Order of two Bloch levels at Γ in a tetragonal lattice with space group P4₂nm

A particle in the infinite continuum has H = −∇² + V, with

V = 0.4 C₁ − 0.8 C₂ + 0.5 C₃
C₁ = cos x sin z + cos y sin z
C₂ = sin x sin y cos z
C₃ = sin x sin y sin z

The coordinates are the phases bᵢ·r of the cell's reciprocal basis, so ∇² = ∂x² + ∂y² + 0.75∂z², with energies in units of ħ²b₁²/2m. Reciprocal vectors G = (h, j, l) have integer entries, and |G|² = h² + j² + 0.75l².

At Bloch vector k = (0, 0, 0), sector A is odd under (x, y, z) → (−x + π, y + π, z + π) and (−y, −x, z). Sector B is even under (−x + π, y + π, z + π), and odd under (x + π, −y + π, z + π). Bound their lowest levels, E_A and E_B, and Δ = E_B − E_A.

Bounds are rounded outwards (lower ones down, upper ones up). Percentages and bounds on Δ come from the printed numbers.

Term by term V ≥ −(0.4×2 + 0.8×1 + 0.5×1) = −2.1, and subdividing the cell proves V ≥ v = −1.01.

Sector A has symmetrized waves of kinetic energy 1, 4, 4, …, of which 16 are needed.

function | kinetic energy t | mean square
f₁ = cos x − cos y | 1 | 1
f₂ = cos x cos 2z − cos y cos 2z | 4 | 1/2
f₃ = cos x sin 2z − cos y sin 2z | 4 | 1/2
f₄ = cos 2x sin z − cos 2y sin z | 4.75 | 1/2
f₅ = cos 2x cos y − cos x cos 2y | 5 | 1/2
f₆ = sin 2x sin y cos z − sin x sin 2y cos z | 5.75 | 1/4
f₇ = sin 2x sin y sin z − sin x sin 2y sin z | 5.75 | 1/4
f₈ = cos 2x cos y cos 2z − cos x cos 2y cos 2z | 8 | 1/4
f₉ = cos 2x cos y sin 2z − cos x cos 2y sin 2z | 8 | 1/4
f₁₀ = cos 3x − cos 3y | 9 | 1
f₁₁ = cos 3x cos 2z − cos 3y cos 2z | 12 | 1/2
f₁₂ = cos 3x sin 2z − cos 3y sin 2z | 12 | 1/2
f₁₃ = cos 3x cos 2y − cos 2x cos 3y | 13 | 1/2
f₁₄ = sin 3x sin y sin 2z − sin x sin 3y sin 2z | 13 | 1/4
f₁₅ = cos 3x cos 2y cos 2z − cos 2x cos 3y cos 2z | 16 | 1/4
f₁₆ = cos 3x cos 2y sin 2z − cos 2x cos 3y sin 2z | 16 | 1/4

C₁f₁ = (1/2) f₄
C₂f₁ = (1/2) f₆
C₃f₁ = (1/2) f₇
Vf₁ = 0.2 f₄ − 0.4 f₆ + 0.25 f₇
C₁f₆ = (1/4) f₁₄
C₂f₆ = (1/8) f₁ + (1/8) f₂ + (1/8) f₅ + (1/8) f₈ − (1/8) f₁₀ − (1/8) f₁₁ + (1/8) f₁₃ + (1/8) f₁₅
C₃f₆ = (1/8) f₃ + (1/8) f₉ − (1/8) f₁₂ + (1/8) f₁₆
Vf₆ = −0.1 f₁ − 0.1 f₂ + 0.0625 f₃ − 0.1 f₅ − 0.1 f₈ + 0.0625 f₉ + 0.1 f₁₀ + 0.1 f₁₁ − 0.0625 f₁₂ − 0.1 f₁₃ + 0.1 f₁₄ − 0.1 f₁₅ + 0.0625 f₁₆

So f₁ has energy θ = 1, and squared couplings (after normalization) w₄ = 0.2²/2 = 0.02, w₆ = 0.4²/4 = 0.04 and w₇ = 0.25²/4 = 0.015625. Orthogonal to f₁ and f₆, H ≥ t + v ≥ 4 − 1.01 = 2.99. So E = 0.9801 is a lower bound if the Schur complement of H − E on f₁ and f₆ is nonnegative. Each other function lowers that by at most the product of its couplings over t + v − E, which leaves [[a, b], [b, c]], with
a = 0.0199 − 0.02/2.7599 − 0.015625/3.7599 ≥ 0.00849
c = 1.192475 − (89/12800)/2.0099 − 0.005/3.0099 − (89/25600)/6.0099 − 0.01/7.0099 − (89/12800)/10.0099 − 0.0075/11.0099 − (89/25600)/14.0099 ≥ 1.18372
b = −0.1
As a > 0 and ac ≥ b², E_A ≥ 0.9801. From above, f₁ + u f₆ has energy (1 − 0.2 u + 1.4375 u²)/(1 + 0.25 u²), and u = 0.084 gives E_A ≤ 0.9916.

Sector B starts at t = 1, 1.75, 1.75, …, of which 14 are needed.

function | t | mean square
g₁ = sin x | 1 | 1/2
g₂ = sin y sin z | 1.75 | 1/4
g₃ = sin y cos z | 1.75 | 1/4
g₄ = sin x cos y sin z | 2.75 | 1/8
g₅ = sin x sin 2z | 4 | 1/4
g₆ = sin x cos 2z | 4 | 1/4
g₇ = sin 2x sin z | 4.75 | 1/4
g₈ = sin x cos 2y | 5 | 1/4
g₉ = cos x sin y sin 2z | 5 | 1/8
g₁₀ = cos 2x sin y sin z | 5.75 | 1/8
g₁₁ = cos 2x sin y cos z | 5.75 | 1/8
g₁₂ = sin 2y sin 2z | 7 | 1/4
g₁₃ = sin x cos 2y sin 2z | 8 | 1/8
g₁₄ = sin x cos 2y cos 2z | 8 | 1/8

C₁g₁ = g₄ + (1/2) g₇
C₂g₁ = (1/2) g₃ − (1/2) g₁₁
C₃g₁ = (1/2) g₂ − (1/2) g₁₀
Vg₁ = 0.25 g₂ − 0.4 g₃ + 0.4 g₄ + 0.2 g₇ − 0.25 g₁₀ + 0.4 g₁₁
C₁g₃ = (1/2) g₉ + (1/4) g₁₂
C₂g₃ = (1/4) g₁ + (1/4) g₆ − (1/4) g₈ − (1/4) g₁₄
C₃g₃ = (1/4) g₅ − (1/4) g₁₃
Vg₃ = −0.2 g₁ + 0.125 g₅ − 0.2 g₆ + 0.2 g₈ + 0.2 g₉ + 0.1 g₁₂ − 0.125 g₁₃ + 0.2 g₁₄

Here θ = 1, and w₂ = 0.25²/2 = 0.03125, w₃ = 0.4²/2 = 0.08, w₄ = 0.4²/4 = 0.04, w₇ = 0.2²/2 = 0.02, w₁₀ = 0.25²/4 = 0.015625 and w₁₁ = 0.4²/4 = 0.04. Keeping g₁ and g₃, with E = 0.616 below 1.75 − 1.01:
a = 0.384 − 0.03125/0.124 − 0.04/1.124 − 0.02/3.124 − 0.055625/4.124 ≥ 0.0765
c = 0.567 − 0.0278125/2.374 − 0.03/3.374 − 0.005/5.374 − (89/6400)/6.374 ≥ 0.5432
b = −0.2
As a > 0 and ac ≥ b², E_B ≥ 0.616. From above, g₁ + u g₃ has energy (1 − 0.4 u + 0.875 u²)/(1 + 0.5 u²), and u = 0.47 gives E_B ≤ 0.906.

So far −0.3756 ≤ Δ ≤ −0.0741, which already puts B lower. Now let P project on a sector's n functions of least kinetic energy, listed above or not. Ritz's upper bound ignores the rest. Schur's lower bound keeps the couplings to them, but lowers V to −1.01 among them. Aronszajn's lowers W = V + 1.01 ≥ 0 to WP(PWP)⁻¹PW, and also bounds the second level, which Temple's inequality needs.

sector | n | Ritz (upper) | Schur | Aronszajn | Temple | (upper − best lower)/splitting | time
A | 1 | 1.000 | 0.977 | 0.978 | 0.961 | 15% | 5 ms
A | 3 | 1.000 | 0.977 | 0.978 | 0.972 | 15% | 6 ms
A | 8 | 0.982942 | 0.982889 | 0.982890 | 0.982778 | 0.035% | 5 ms
A | 18 | 0.982924 | 0.982892 | 0.982892 | 0.982809 | 0.021% | 6 ms
A | 40 | 0.98289491 | 0.98289488 | 0.98289488 | 0.98289480 | 2.0×10⁻⁵% | 9 ms
B | 1 | 1.00 | 0.49 | 0.57 | no bound | 287% | 4 ms
B | 3 | 0.874 | 0.800 | 0.808 | −0.217 | 44% | 5 ms
B | 9 | 0.851 | 0.828 | 0.829 | 0.742 | 15% | 5 ms
B | 21 | 0.83372 | 0.83277 | 0.83279 | 0.82597 | 0.62% | 7 ms
B | 49 | 0.832924 | 0.832894 | 0.832894 | 0.832504 | 0.020% | 11 ms
B | 111 | 0.83289659 | 0.83289656 | 0.83289656 | 0.83289605 | 2.0×10⁻⁵% | 32 ms

Hence −0.14999835 ≤ Δ ≤ −0.14999829, and B is lower. Among all the levels at this k (uncertified), E_A is band 6 and E_B is shared by bands 4 and 5.

First-order perturbation theory gives Δ = 0, missing the splitting. Second order gives 1 − 0.02/3.75 − 0.055625/4.75 ≈ 0.982956 for A, which is provably too high, by about 0.041% of |Δ|. For B it gives 1 − 0.11125/0.75 − 0.04/1.75 − 0.02/3.75 − 0.055625/4.75 ≈ 0.811766, which is provably too low, by about 14% of |Δ|.

Against E_A ≈ 0.98289489 (from a more precise calculation), at n = 8 the Ritz value, 0.98294173, is 0.00004684 too high and the Schur bound, 0.98288974, is 0.00000515 too low. The omitted part of the state has mean kinetic energy 11 and mean potential −0.04 (uncertified), where the bound assumes −1.01. Giving every omitted function the least of their kinetic energies, 8, makes the Schur bound 0.98286022, which multiplies its error by 6.7. Using the floor −2.1 instead makes the Schur bound 0.98288240, which multiplies its error by 2.4.